Stark shift of 2-ethylpyridine at 20 kV/cm

Treat 2-ethylpyridine (SMILES CCc1ccccn1), with the dihedral N–C–C–C near 60°, as a rigid rotor with principal axes a, b and c, ignoring nuclear spin and any torsion or inversion (whose tunnelling can average away a component of a real dipole). Its calculated dipole (B3LYP/def2-SVPD) is 0.94 D along the a axis, 1.54 D along the b axis and 0.26 D along the c axis. With no angular momentum about the field, a state is a function of the field's direction n = (x, y, z) in the frame (a, b, c). In GHz, with its rounded rotational constants, a coupling of 0.5034 per D·kV/cm and L = −i n×∇ on the unit sphere,

H = 4.72 L_x² + 1.51 L_y² + 1.23 L_z² − 9.5x − 15.5y − 2.6z.

Bound its lowest eigenvalue E, and how well 20 kV/cm orients the dipole. All claims are about this model, not about experiment.

Bounds, including derived ones and any figure marked "at least", are rounded outwards (lower ones down, upper ones up), and the field term's minimum is rounded down. Gaps and percentages come from the printed bounds.

The field term alone gives E ≥ −18.3647. To use the kinetic energy, take Barta's bound E ≥ min Hψ/ψ with ψ = exp(k·n). The linear part of this local energy is (2.74k_x − 9.5)x + (5.95k_y − 15.5)y + (6.23k_z − 2.6)z, and the rest is −4.72(n×k)_x² − 1.51(n×k)_y² − 1.23(n×k)_z². Cancelling the linear part, with k ≈ (3.47, 2.61, 0.417), proves E ≥ −51.0, worse than before. The better choice k = (1, 1.1, 0.18) has

Hψ/ψ ≈ −6.76x − 8.955y − 1.479z − 1.537x² + 2.706xy + 0.544xz − 1.383y² + 1.869yz − 7.221z².

Add 7.39(x² + y² + z² − 1), which is zero, and complete the squares:

5.853(x + 0.2312y + 0.04644z − 0.5775)² + 5.694(y + 0.1531z − 0.6491)² + 0.02273(z − 0.726)² − 11.753.

Done in exact fractions, this gives E ≥ −11.76.

From above, k = (1.3, 1.5, 0.24) has |⟨n⟩| = coth 2|k| − 1/(2|k|) = 0.750598, with |k| = 1.99940, and energy (0.750598/1.99940)(1.37·1.3² + 2.975·1.5² + 3.115·0.24² − 9.5·1.3 − 15.5·1.5 − 2.6·0.24). Hence E ≤ −10.14.

For a convergent ladder, keep the spherical harmonics up to J, and within the rest replace the field term by its minimum, about −18.3647. That lowers H and leaves only shell J + 1 coupled; higher shells lie above 1.23(J + 2)(J + 3) − 18.3647. At J = 0 the coupled levels solve E = −9.5²/[3(−15.62 − E)] − 15.5²/[3(−12.41 − E)] − 2.6²/[3(−12.13 − E)], and the bound is the least of all these.

J | lower | Ritz (upper) | gap/|E| | time
0 | −20 | 0 | 195% | 4 ms
1 | −14.2 | −8.4 | 57% | 6 ms
2 | −10.62 | −10.05 | 5.6% | 5 ms
3 | −10.275 | −10.250 | 0.24% | 5 ms
4 | −10.26424 | −10.26354 | 0.0068% | 8 ms
5 | −10.264009 | −10.263995 | 0.00014% | 9 ms
6 | −10.264006 | −10.264005 | 9.7×10⁻⁶% | 10 ms

So the exponentials miss E by 15% from below and 1.2% from above, and the ladder passes them at J = 2 and J = 3. Second-order perturbation theory, −(9.5²/2.74 + 15.5²/5.95 + 2.6²/6.23)/3 = −24.8, is too low by at least 14. Harmonic libration about the field, with quanta 6.742 and 11.91, gives half their sum less 18.3647, or −9.04, too high by at least 1.2. Taken alone, the dipole along a gives [−5.1140, −5.1139], the dipole along b gives [−7.5881, −7.5880] and the dipole along c gives [−0.34841, −0.34840]; their sum is too low by at least 2.7.

E is concave in the field, and its slope against the relative field is −√(9.5² + 15.5² + 2.6²)⟨cos⟩, for the angle between dipole and field. At 19.8 and 20.2 kV/cm it is at least −10.1278 and −10.40047, against at most −10.264 midway. So (−10.1278 + 10.264)/0.01 ≤ √(9.5² + 15.5² + 2.6²)⟨cos⟩ ≤ (−10.264 + 10.40047)/0.01, and for 2-ethylpyridine ⟨cos⟩ lies in [0.7416, 0.7432]. The last Ritz state has ⟨n⟩ = (0.483, 0.568, 0.092), uncertified, for a dipole along (0.517, 0.844, 0.142). The next eigenvalue of this H, 2.74 above E without a field, lies in [−3.372342, −3.372337] by the last row's matrices, which is 6.89166 to 6.89167 above it.

Gaps and ratios use the printed bounds unless stated. Intermediate decimals and uncertified values are each rounded from full precision. The comparisons with E use the table's best bounds, which are tighter than the worked exponentials'.